Temple and Schur bounds for V₅ as a centred tetrahedron

All 5 sites are V⁴⁺ (s = 1/2). H = Σ J Sᵢ·Sⱼ over 10 bonds (model values, cm⁻¹):
J = 200 on 1–3, 1–4, 2–3, 2–4, 3–4
J = 150 on 1–2
J = 60 on 3–5, 4–5
J = 40 on 2–5
J = 20 on 1–5
Bound E(S), the lowest energy of total spin S, and find the ground state's spin.

Bounds are rounded outwards (lower ones down, upper ones up), and the terms of Schur's sum are rounded up. Errors and differences come from the printed numbers.

With S(…) summing spins, H is H₀ = 150 S₁·S₂ + 200 S(1,2)·S₄ + 200 S(1,2,4)·S₃ + 40 S(1,2,3,4)·S₅ plus V = −20 S₁·S₅ + 20 S₃·S₅ + 20 S₄·S₅. If S(1,2), S(1,2,4) and S(1,2,3,4) have spins a, b and c, H₀ has Kambe's levels ε = −25 a(a+1) + 80 c(c+1) + 20 S(S+1) − 277.5. Piece by piece,
  20 S₅·S(3,4) ≥ −20×(1/2)×(1 + 1) = −20
  −20 S₁·S₅ ≥ −20×(1/2)×(1/2) = −5
So V ≥ −20 − 5 = −25.

By Weyl, a sector's nth level is at least its nth ε − 25; ρ is this bound for n = 2. Its first Kambe state has ⟨H⟩ = η ≥ E, where each bond of V adds J × projection factors × the dot product of the groups it joins. V's squared elements w to other states follow from 6j symbols, and only nonzero ones are listed. Temple gives E ≥ η − Σw/(ρ − η) if η < ρ. The Schur complement gives E ≥ L if L < ρ and Σ w/(ε − 25 − L) ≤ η − L.

S = 1/2, 5 multiplets: (a, b, c) = (1, 1/2, 0) at ε = −312.5, (0, 1/2, 0) at −262.5, (1, 1/2, 1) at −152.5, (1, 3/2, 1) at −152.5, …
  η = −312.5 + 0 + 0 + 0 = −312.5, and ρ = −287.5.
  To (1, 1/2, 1) at −152.5: w = (−2×20 − 3×20 − 20)²×1/48 = 300
  To (1, 3/2, 1) at −152.5: w = (−20 − 2×20)²×1/24 = 150
  To (0, 1/2, 1) at −102.5: w = 20²×1/16 = 25
  Temple: E ≥ −312.5 − 475/25 ≥ −331.50.
  Schur: L = −315.89 works, as 300/138.39 + 150/138.39 + 25/188.39 ≤ 2.168 + 1.084 + 0.133 = 3.385 ≤ 3.39.

S = 3/2, 4 multiplets: (a, b, c) = (1, 1/2, 1) at ε = −92.5, (1, 3/2, 1) at −92.5, (0, 1/2, 1) at −42.5, (1, 3/2, 2) at 227.5.
  η = −92.5 − 20×(1/3)×(1/2) + 20×(1/2)×(1/2) + 20×(−1/6)×(1/2) = −92.5. The lowest ε is degenerate, so Weyl's E ≥ −117.5 stands.

Diagonalization certifies −315.4345 ≤ E(1/2) ≤ −315.4344. Errors from that upper end, relative to η − E ≈ −312.5 + 315.4344 = 2.9344, with Schur and Ritz keeping the lowest Kambe states exactly:
  Weyl: ≥ −337.5 (752%)
  Temple: ≥ −331.50 (547%)
  1 to 2 states: ≥ −315.89 (16%), ≤ −312.5 (100%)
  4 states: ≥ −315.4367 (0.078%), ≤ −315.350 (2.9%)

For other spins Weyl gives E(5/2) ≥ 302.5 from (1, 3/2, 2). So S = 1/2 is lowest, by between −117.5 + 315.4344 = 197.9344 and −92.5 + 315.4345 = 222.9345 cm⁻¹.